Weighted clusters for a compass-type model on the J₁–J₂–J₃ square lattice, K = (1, 0.5, 1)

Spins 1/2 with Pauli matrices σ = (X, Y, Z) sit on the infinite J₁–J₂–J₃ square lattice. Its 2D cell has two sites (A1, A2), and A2(1,0) is A2 shifted by (1,0) cells. Each cell's twelve bonds form three symmetry classes:
class 1, K₁ = 1: x-bonds A1–A2, A1–A2(1,0), A1–A2(0,1), A1–A2(1,1) (first neighbours, making a connected net)
class 2, K₂ = 0.5: x-bonds A1–A1(1,0), A1–A1(0,1), A2–A2(1,0), A2–A2(0,1) (second neighbours, making separate nets)
class 3, K₃ = 1: y-bonds A1–A1(1,−1), A2–A2(1,1); z-bonds A1–A1(1,1), A2–A2(1,−1) (third neighbours, making separate nets)
H = Σ K σᵞᵢσᵞⱼ counts each bond once. Here γ is the bond's own axis. Bound the ground-state energy per site, e.

Bounds are rounded outwards (lower ones down, upper ones up). Unless stated otherwise, gaps and percentages come from the printed numbers.

Let k₁, k₂, k₃ be the means of ⟨σᵞσᵞ⟩ over each class. Then e = 2k₁ + k₂ + 2k₃. A symmetry that permutes the bonds' axes permutes X, Y and Z with them, by a rotation that includes time reversal if the permutation is odd. A site's half of its bonds splits by axis into anticommuting sums, with norms (3, 1, 1) at A1. Their squares add, so e ≥ −√(3² + 1² + 1²) ≥ −3.3167.

Any state bounds e from above. These repeat a unit along the given cell vectors, perhaps with commuting or disjoint gates on top, so that interval arithmetic can evaluate them on the infinite lattice.
optimized unit | repeated by | e ≤
two unentangled spins | (1,0) (0,1) | −1 + 10⁻⁶
two spins with 12 commuting gates exp(−iθSᶻSᶻ), one a bond, in local axes | (1,0) (0,1) | −1.2286
one 16-site cluster | (2,−2) (1,3) | −1.2405
one 16-site cluster joined by four 4-site gates | (2,−2) (1,3) | −1.2978

For Anderson's cluster bound, spread one cell's total couplings, 4 for k₁, 2 for k₂ and 4 for k₃, over the matching terms in a cluster, to make an operator W. Averaged over its symmetry copies, ⟨W⟩ = 2e in the ground state, so e ≥ λ/2 for its lowest eigenvalue λ. The weights can be tuned, and other terms added with weights that cancel over equivalent places, since neither changes that average. These are five of 38 clusters tried with tuned weights, each the best trade-off of bound and simplicity in its size range, except III, picked as a weaker contrast:
I, a triangle with three of its 18 neighbours: A1, A2, A1(0,−1), A2(1,0), A2(0,1), A2(0,−1)
II, a class-2 bond with six of its 16 neighbours: A1, A1(1,0), A2(1,0), A2(1,1), A1(0,1), A1(0,−1), A1(1,1), A1(1,−1)
III, a tetrahedron with four of its 21 neighbours: A1, A1(1,0), A1(0,−1), A1(1,−1), A2, A2(2,0), A2(1,1), A2(1,−1)
IV, a triangle with eight of its 18 neighbours: A1, A2, A1(0,−1), A2(1,0), A2(−1,0), A1(−1,0), A1(−1,−1), A2(0,1), A2(0,−1), A1(1,0), A1(1,−1)
V, a triangle with ten of its 20 neighbours: A1, A2, A1(−1,−1), A1(−1,0), A1(0,−1), A2(1,0), A2(−1,0), A2(0,1), A2(0,−1), A1(−2,0), A1(1,−1), A1(−1,1), A1(0,−2)

The table has certified lower bounds on e, with the number of free weights in brackets. The gap is from a row's best bound to the best trial state's energy, relative to that energy's magnitude, 1.2978.
cluster | sites | bonds by class | equal weights | tuned weights | added pair terms | added four-site terms | gap | seconds
I | 6 | 6+4+2 | −2.1743 | −1.8558 (4) | −1.8558 (13) | −1.8558 (32) | 43% | 0.2
II | 8 | 8+8+4 | −2.0665 | −1.8467 (4) | −1.8467 (12) | −1.8454 (54) | 42% | 0.7
III | 8 | 8+4+6 | −2.2292 | −2.2286 (1) | −2.0520 (5) | −2.0457 (10) | 58% | 0.7
IV | 11 | 14+11+8 | −1.8576 | −1.7984 (16) | −1.7828 (68) | not run | 37% | 16
V | 13 | 16+12+12 | −1.9310 | −1.7663 (11) | −1.6935 (51) | not run | 30% | 21
On V, tuned weights close 26% of the gap from −1.9310 and added pair terms 11%. The 6 sites of I beat the 8 of III by 0.1899.

Number the sites of V from 1 to 13. Each row's terms share its weight evenly.
for | terms | equal weight | mean in a ground state of that W | tuned weight
k₁ | 1–2, 2–3 | 0.5 | 0.549 | 1.15
k₁ | 1–6, 1–8, 3–7, 3–9 | 1 | −0.573 | 1.37
k₁ | 2–4, 2–5 | 0.5 | −0.791 | 0.46
k₁ | 4–7, 4–8, 5–6, 5–9 | 1 | 0.454 | 0.71
k₁ | 6–11, 7–10, 8–12, 9–13 | 1 | −0.575 | 0.31
k₂ | 1–4, 1–5, 3–4, 3–5 | 2/3 | −0.537 | 1.13
k₂ | 2–6, 2–7, 2–8, 2–9 | 2/3 | −0.597 | 0.61
k₂ | 4–10, 4–12, 5–11, 5–13 | 2/3 | −0.591 | 0.26
k₃ | 1–3 | 1/3 | −0.350 | 1.3
k₃ | 1–11, 1–12, 3–10, 3–13 | 4/3 | −0.495 | 1.73
k₃ | 4–5 | 1/3 | −0.535 | 0
k₃ | 6–8, 7–9 | 2/3 | −0.518 | 0.26
k₃ | 6–9, 7–8 | 2/3 | −0.455 | 0.34
k₃ | 10–12, 11–13 | 2/3 | −0.441 | 0.37
Equal weights let k₁ be −0.791 on 2–4 but 0.549 on the equivalent 1–2. Tuning gives these two terms the weights 0.23 and 0.58, and both means become −0.198 in a mixture of the tuned W's lowest states. With these rounded weights, interval Cholesky factorization proves W ≥ −3.5335, so e ≥ −1.7668. The table's −1.7663 comes from a separate certificate, with the weights tuned to seven decimals.

That optimum still tells apart operators that the lattice makes equivalent. Added terms equalize the sets (a), (b) and (c) in turn, each the best of up to four tried, using 13 of the 40 further free weights.
set | added terms | mean just before its turn | weight
(a) | X₁X₃ | 0.584 | 0.031
(a) | X₁X₁₁, X₃X₁₃, X₃X₁₀, X₁X₁₂ | 0.216 | −0.219
(a) | X₄X₅ | 1.000 | 0.195
(a) | X₇X₉, X₆X₈ | 0.747 | 0.23
(a) | X₇X₈, X₆X₉ | 0.511 | −0.064
(a) | X₁₀X₁₂, X₁₁X₁₃ | 0.584 | −0.173
(b) | X₁X₇, X₁X₉, X₃X₆, X₃X₈ | 0.040 | −0.012
(b) | X₂X₁₀, X₂X₁₁, X₂X₁₂, X₂X₁₃ | −0.007 | −0.118
(b) | X₄X₆, X₄X₉, X₅X₇, X₅X₈ | 0.198 | 0.361
(b) | X₈X₁₀, X₉X₁₁, X₇X₁₂, X₆X₁₃ | −0.023 | −0.231
(c) | Y₁Y₃ | 0.314 | −0.063
(c) | Z₁Z₁₁, Z₃Z₁₃, Z₃Z₁₀, Z₁Z₁₂ | 0.245 | 0.003
(c) | Z₄Z₅ | −0.003 | −0.056
(c) | Y₇Y₉, Y₆Y₈ | 0.147 | −0.051
(c) | Z₇Z₈, Z₆Z₉ | 0.364 | 0.032
(c) | Y₁₀Y₁₂, Y₁₁Y₁₃ | 0.449 | 0.135
The 14 earlier weights are now 1.188, 1.544, 0.511, 0.453, 0.304, 1.27, 0.661, 0.069, 1.366, 1.823, 0.056, 0.2, 0.164, 0.391. With this rounding, W ≥ −3.4167, so e ≥ −1.7084, a gain of 0.0584. With unrounded weights, the three steps bring 49%, 29% and 22% of the gain. The table's −1.6935 comes from a separate certificate, with all 51 free weights tuned to seven decimals.

The best lower bound is the table's entry for V with added pair terms, whose certificate isn't printed. So −1.6935 ≤ e ≤ −1.2978, which is 0.2978 to 0.6935 below the unentangled state's −1.
uncertified mean | optimum of cluster V | best trial state | difference × coefficient in e
k₁ | −0.2271 | −0.1864 | 0.0814
k₂ | −0.1230 | −0.0099 | 0.1131
k₃ | −0.5581 | −0.4575 | 0.2012
The last column adds up to 0.3957, which is cluster V's gap.

Retuning cluster IV, without added terms, at other values of K₂ gives these bounds, beside its uncertified means:
K₂ | e ≥ | k₁ | k₂ | k₃
−0.1 | −2.4357 | −0.88 | 0.88 | −0.25
0.1 | −2.0999 | −0.80 | 0.78 | −0.33
0.3 | −1.8367 | −0.57 | 0.46 | −0.49
0.7 | −1.9225 | −0.09 | −0.49 | −0.53
0.9 | −2.1726 | −0.03 | −0.73 | −0.40
1.3 | −2.8348 | −0.004 | −0.89 | −0.26
Used as a trial state at another K₂, the original ground state has energy e + (2k₂)(K₂ − 0.5), which can't be below that row's bound. Since e ≤ −1.2978, K₂ = 1.3 gives k₂ ≥ (−2.8348 + 1.2978)/1.6 ≥ −0.961 and K₂ = −0.1 gives k₂ ≤ (−2.4357 + 1.2978)/(−1.2) ≤ 0.949.